Power iteration with two-sided bounds for the transverse-field Ising model on a triangle with a tail

The bonds ⟨ij⟩ are 1–2, 1–3, 2–3, 3–4. With Pauli matrices, H = Σ J ZᵢZⱼ − Σ h Xᵢ. Enclose the lowest eigenvalue E₀ for
  (a) J = −3 on 3–4 and −1 elsewhere; h = 1 on site 4 and 2 elsewhere
  (b) J = −1; h = 2
  (c) J = −1; h = 4
  (d) J = 1; h = 1

Bounds are rounded outwards (lower ones down, upper ones up). Percentages come from the rounded numbers as printed.

(a) No off-diagonal element is positive, so by Perron–Frobenius some ground state is nonnegative and has every symmetry. Up to the site permutation (1 2), and flipping all spins, the amplitudes (with their weights) are ψ₁ on ↑↑↑↑ (2), ψ₂ on ↓↑↑↑ (4), ψ₃ on ↑↑↓↑ (2), ψ₄ on ↑↑↑↓ (2), ψ₅ on ↓↓↑↑ (2), ψ₆ on ↓↑↓↑ (4). The weight w counts the configurations that share an amplitude. H is symmetric for the squared norm Σ wψ², and ⟨H⟩ = Σ wψ(Hψ)/Σ wψ². On the amplitudes, H acts as
  (Hψ)₁ = −6ψ₁ − 4ψ₂ − 2ψ₃ − ψ₄
  (Hψ)₂ = −2ψ₁ − 2ψ₂ − 2ψ₅ − 3ψ₆
  (Hψ)₃ = −2ψ₁ + 4ψ₃ − ψ₅ − 4ψ₆
  (Hψ)₄ = −ψ₁ − 2ψ₅ − 4ψ₆
  (Hψ)₅ = −4ψ₂ − ψ₃ − 2ψ₄ − 2ψ₅
  (Hψ)₆ = −3ψ₂ − 2ψ₃ − 2ψ₄ + 4ψ₆

For any positive ψ, E₀ lies between the least and the greatest ratio Hψ/ψ (Collatz–Wielandt), taken entry by entry. A well-chosen constant minus H amplifies the ground state. Apply 2 − H repeatedly, removing common factors. Each row gives valid bounds, rounded outwards, with the first entry that sets each, and the best are kept:
ψ | Hψ | least ratio | greatest ratio
(1, 1, 1, 1, 1, 1) | (−13, −9, −3, −7, −9, −3) | −13.0000 (ψ₁) | −3.0000 (ψ₃)
(15, 11, 5, 9, 11, 5) | (−153, −89, −41, −57, −89, −41) | −10.2000 (ψ₁) | −6.3333 (ψ₄)
(61, 37, 17, 25, 37, 17) | (−573, −321, −159, −203, −289, −127) | −9.3935 (ψ₁) | −7.4705 (ψ₆)
(695, 395, 193, 253, 363, 161) | (−6389, −3389, −1625, −2065, −3005, −1433) | −9.1929 (ψ₁) | −8.1620 (ψ₄)
The last ψ has ⟨H⟩ = −19011952/2159888 ≤ −8.8022.

Hence −9.1929 ≤ E₀ ≤ −8.8022, a gap of 14% of the trial energy's depth below the best unsymmetrized configuration (at −6). Numerically (uncertified) E₀ ≈ −8.8310, so the lower bound has 93% of the slack.

(b) Now
  (Hψ)₁ = −4ψ₁ − 4ψ₂ − 2ψ₃ − 2ψ₄
  (Hψ)₂ = −2ψ₁ − 2ψ₅ − 4ψ₆
  (Hψ)₃ = −2ψ₁ + 2ψ₃ − 2ψ₅ − 4ψ₆
  (Hψ)₄ = −2ψ₁ − 2ψ₄ − 2ψ₅ − 4ψ₆
  (Hψ)₅ = −4ψ₂ − 2ψ₃ − 2ψ₄
  (Hψ)₆ = −4ψ₂ − 2ψ₃ − 2ψ₄ + 2ψ₆

Apply 1 − H repeatedly:
ψ | Hψ | least ratio | greatest ratio
(1, 1, 1, 1, 1, 1) | (−12, −8, −6, −10, −8, −6) | −12.0000 (ψ₁) | −6.0000 (ψ₃)
(13, 9, 7, 11, 9, 7) | (−124, −72, −58, −94, −72, −58) | −9.5385 (ψ₁) | −8.0000 (ψ₂)
(137, 81, 65, 105, 81, 65) | (−1212, −696, −566, −906, −664, −534) | −8.8468 (ψ₁) | −8.1975 (ψ₅)
The last ψ has ⟨H⟩ = (−332088 − 225504 − 73580 − 190260 − 107568 − 138840)/(37538 + 26244 + 8450 + 22050 + 13122 + 16900) ≤ −8.5905.

Hence −8.8468 ≤ E₀ ≤ −8.5905, a gap of 5.6% of the trial energy's depth below the best unsymmetrized configuration (at −4). Numerically E₀ ≈ −8.5985, so the lower bound has 97% of the slack.

(c) Now
  (Hψ)₁ = −4ψ₁ − 8ψ₂ − 4ψ₃ − 4ψ₄
  (Hψ)₂ = −4ψ₁ − 4ψ₅ − 8ψ₆
  (Hψ)₃ = −4ψ₁ + 2ψ₃ − 4ψ₅ − 8ψ₆
  (Hψ)₄ = −4ψ₁ − 2ψ₄ − 4ψ₅ − 8ψ₆
  (Hψ)₅ = −8ψ₂ − 4ψ₃ − 4ψ₄
  (Hψ)₆ = −8ψ₂ − 4ψ₃ − 4ψ₄ + 2ψ₆

Apply 2 − H repeatedly:
ψ | Hψ | least ratio | greatest ratio
(1, 1, 1, 1, 1, 1) | (−20, −16, −14, −18, −16, −14) | −20.0000 (ψ₁) | −14.0000 (ψ₃)
(11, 9, 8, 10, 9, 8) | (−188, −144, −128, −164, −144, −128) | −17.0910 (ψ₁) | −16.0000 (ψ₂)
(105, 81, 72, 92, 81, 72) | (−1724, −1320, −1176, −1504, −1304, −1160) | −16.4191 (ψ₁) | −16.0987 (ψ₅)
(967, 741, 660, 844, 733, 652) | (−15812, −12016, −10696, −13704, −11944, −10640) | −16.3517 (ψ₁) | −16.2060 (ψ₃)
The last ψ has ⟨H⟩ = −148705928/9137368 ≤ −16.2744.

Hence −16.3517 ≤ E₀ ≤ −16.2744, a gap of 0.63% of the trial energy's depth below the best unsymmetrized configuration (at −4). Numerically E₀ ≈ −16.2746, so the lower bound has over 99% of the slack.

(d) Now
  (Hψ)₁ = 4ψ₁ − 2ψ₂ − ψ₃ − ψ₄
  (Hψ)₂ = −ψ₁ − ψ₅ − 2ψ₆
  (Hψ)₃ = −ψ₁ − 2ψ₃ − ψ₅ − 2ψ₆
  (Hψ)₄ = −ψ₁ + 2ψ₄ − ψ₅ − 2ψ₆
  (Hψ)₅ = −2ψ₂ − ψ₃ − ψ₄
  (Hψ)₆ = −2ψ₂ − ψ₃ − ψ₄ − 2ψ₆

Apply 3 − H repeatedly:
ψ | Hψ | least ratio | greatest ratio
(1, 1, 1, 1, 1, 1) | (0, −4, −6, −2, −4, −6) | −6.0000 (ψ₃) | 0.0000 (ψ₁)
(3, 7, 9, 5, 7, 9) | (−16, −28, −46, −18, −28, −46) | −5.3334 (ψ₁) | −3.6000 (ψ₄)
(25, 49, 73, 33, 49, 73) | (−104, −220, −366, −154, −204, −350) | −5.0137 (ψ₃) | −4.1600 (ψ₁)
(179, 367, 585, 253, 351, 569) | (−856, −1668, −2838, −1162, −1572, −2710) | −4.8513 (ψ₃) | −4.4786 (ψ₅)
The last ψ has ⟨H⟩ = −13935008/2956752 ≤ −4.7129.

Hence −4.8513 ≤ E₀ ≤ −4.7129, a gap of 5.1% of the trial energy's depth below the best unsymmetrized configuration (at −2). Numerically E₀ ≈ −4.7171, so the lower bound has 97% of the slack.